The second gap of the optical superlattice 6 cos 4x + 8 cos 6x + 10 cos 10x

An atom on the infinite line has H = −d²/dx² + V with V = 6 cos 4x + 8 cos 6x + 10 cos 10x, of period π, in recoil units. Bound the gap between bands 2 and 3.

Bounds are rounded outwards (lower ones down, upper ones up). Percentages, and bounds on the gap for this V, come from the printed numbers.

V is even, so by Floquet theory gap n lies between the levels aₙ and bₙ that grow out of cos nx and sin nx. Here they are a₂ and b₂, of period π. Subdividing the period proves V ≥ v = −12.9, against −24 from the amplitudes alone.

a₂ is the second level among 1, cos 2x, cos 4x, …, where
V × 1 = 6 cos 4x + 8 cos 6x + 10 cos 10x
V cos 2x = 3 cos 2x + 4 cos 4x + 3 cos 6x + 9 cos 8x + 5 cos 12x
V cos 4x = 3 + 4 cos 2x + 5 cos 6x + 3 cos 8x + 4 cos 10x + 5 cos 14x
V cos 6x = 4 + 3 cos 2x + 5 cos 4x + 3 cos 10x + 4 cos 12x + 5 cos 16x
V cos 8x = 9 cos 2x + 3 cos 4x + 3 cos 12x + 4 cos 14x + 5 cos 18x
Twice the mean of f(H − E)g, for f and g up to cos 8x, is the matrix

  [−2E, 0, 6, 8, 0]
  [0, 7 − E, 4, 3, 9]
  [6, 4, 16 − E, 5, 3]
  [8, 3, 5, 36 − E, 0]
  [0, 9, 3, 0, 64 − E]

At E = 4.78 its pivots in Gaussian elimination (exact in sign) are −9.56, 2.22, 7.78, 31.1 and −0.321. As two are negative, min–max gives a₂ < 4.78. On the omitted waves H − E ≥ q² + v − E, where q ≥ 10 is the wave number. So the Schur complement is at least the matrix minus Σ uuᵀ/(q² + v − E), with u each wave's column of couplings. For the lower bound take E = 4.54:

omitted | u | denominator
cos 10x | (10, 0, 4, 3, 0) | 100 − 12.9 − 4.54 = 82.56
cos 12x | (0, 5, 0, 4, 3) | 144 − 12.9 − 4.54 = 126.56
cos 14x | (0, 0, 5, 0, 4) | 196 − 12.9 − 4.54 = 178.56
cos 16x | (0, 0, 0, 5, 0) | 256 − 12.9 − 4.54 = 238.56
cos 18x | (0, 0, 0, 0, 5) | 324 − 12.9 − 4.54 = 306.56

The entries that change are
(1, 1): −9.08 − 100/82.56 ≈ −10.291240
(1, 3): 6 − 40/82.56 ≈ 5.515504
(1, 4): 8 − 30/82.56 ≈ 7.636628
(2, 2): 2.46 − 25/126.56 ≈ 2.262465
(2, 4): 3 − 20/126.56 ≈ 2.841972
(2, 5): 9 − 15/126.56 ≈ 8.881479
(3, 3): 11.46 − 16/82.56 − 25/178.56 ≈ 11.126193
(3, 4): 5 − 12/82.56 ≈ 4.854651
(3, 5): 3 − 20/178.56 ≈ 2.887993
(4, 4): 31.46 − 9/82.56 − 16/126.56 − 25/238.56 ≈ 31.119771
(4, 5): 0 − 12/126.56 ≈ −0.094817
(5, 5): 59.46 − 9/126.56 − 16/178.56 − 25/306.56 ≈ 59.217732

The pivots become −10.3, 2.26, 7.01, 31.0 and 0.392. As only one is negative, a₂ ≥ 4.54.

b₂ is the lowest level among sin 2x, sin 4x, sin 6x, …, where
V sin 2x = −3 sin 2x − 4 sin 4x + 3 sin 6x − sin 8x + 5 sin 12x
V sin 4x = −4 sin 2x − 5 sin 6x + 3 sin 8x + 4 sin 10x + 5 sin 14x
V sin 6x = 3 sin 2x − 5 sin 4x + 3 sin 10x + 4 sin 12x + 5 sin 16x
V sin 8x = −sin 2x + 3 sin 4x + 3 sin 12x + 4 sin 14x + 5 sin 18x
V sin 10x = 4 sin 4x + 3 sin 6x + 3 sin 14x + 4 sin 16x + 5 sin 20x
Up to sin 10x the matrix is

  [1 − E, −4, 3, −1, 0]
  [−4, 16 − E, −5, 3, 4]
  [3, −5, 36 − E, 0, 3]
  [−1, 3, 0, 64 − E, 0]
  [0, 4, 3, 0, 100 − E]

At E = −0.09 its pivots are 1.09, 1.41, 2.24, 48.9 and −27.0. As one is negative, b₂ < −0.09. For the lower bound take E = −0.27:

omitted | u | denominator
sin 12x | (5, 0, 4, 3, 0) | 144 − 12.9 + 0.27 = 131.37
sin 14x | (0, 5, 0, 4, 3) | 196 − 12.9 + 0.27 = 183.37
sin 16x | (0, 0, 5, 0, 4) | 256 − 12.9 + 0.27 = 243.37
sin 18x | (0, 0, 0, 5, 0) | 324 − 12.9 + 0.27 = 311.37
sin 20x | (0, 0, 0, 0, 5) | 400 − 12.9 + 0.27 = 387.37

The entries that change are
(1, 1): 1.27 − 25/131.37 ≈ 1.0797
(1, 3): 3 − 20/131.37 ≈ 2.8478
(1, 4): −1 − 15/131.37 ≈ −1.1142
(2, 2): 16.27 − 25/183.37 ≈ 16.1337
(2, 4): 3 − 20/183.37 ≈ 2.8909
(2, 5): 4 − 15/183.37 ≈ 3.9182
(3, 3): 36.27 − 16/131.37 − 25/243.37 ≈ 36.0455
(3, 4): 0 − 12/131.37 ≈ −0.0913
(3, 5): 3 − 20/243.37 ≈ 2.9178
(4, 4): 64.27 − 9/131.37 − 16/183.37 − 25/311.37 ≈ 64.0339
(4, 5): 0 − 12/183.37 ≈ −0.0654
(5, 5): 100.27 − 9/183.37 − 16/243.37 − 25/387.37 ≈ 100.0906

The pivots become 1.08, 1.31, 5.10, 49.0 and 39.1. As none is negative, b₂ ≥ −0.27.

So 4.63 ≤ a₂ − b₂ ≤ 5.05. With other numbers of waves in each sector:

waves | b₂ | a₂ | uncertainty/gap | time
2 | [−0.34, 0.01] | [2.4, 7.1] | 105% | 4 ms
3 | [−0.27, −0.08] | [4.2, 5.8] | 37% | 3 ms
4 | [−0.27, −0.08] | [4.2, 5.8] | 37% | 3 ms
5 | [−0.27, −0.09] | [4.54, 4.78] | 8.7% | 2 ms
6 | [−0.2516, −0.2438] | [4.55, 4.72] | 3.7% | 2 ms
7 | [−0.25108, −0.25045] | [4.569, 4.586] | 0.37% | 3 ms
8 | [−0.25105, −0.25094] | [4.5706, 4.5727] | 0.046% | 2 ms
9 | [−0.251047, −0.250984] | [4.5706, 4.5727] | 0.045% | 3 ms
10 | [−0.251047, −0.250992] | [4.57075, 4.57087] | 0.0036% | 3 ms
11 | [−0.2510450, −0.2510435] | [4.570757, 4.570807] | 0.0011% | 4 ms
12 | [−0.25104493, −0.25104479] | [4.5707585, 4.5707632] | 0.00010% | 3 ms

The gap therefore lies in [4.82180329, 4.82180813].

Perturbatively, a₂ − b₂ is about twice the amplitude for scattering from wave number −2 to 2. Keeping only forward steps:
−2 → 2: 3
Twice that is about 6.00, which is 1.24 times the true value.

Changing one amplitude:

amplitude of cos 10x | a₂ − b₂
−10 | [7.38, 7.39]
0 | [6.12, 6.13]
5 | [5.47, 5.48]
10 | [4.82, 4.83]
20 | [3.59, 3.60]
30 | [2.53, 2.54]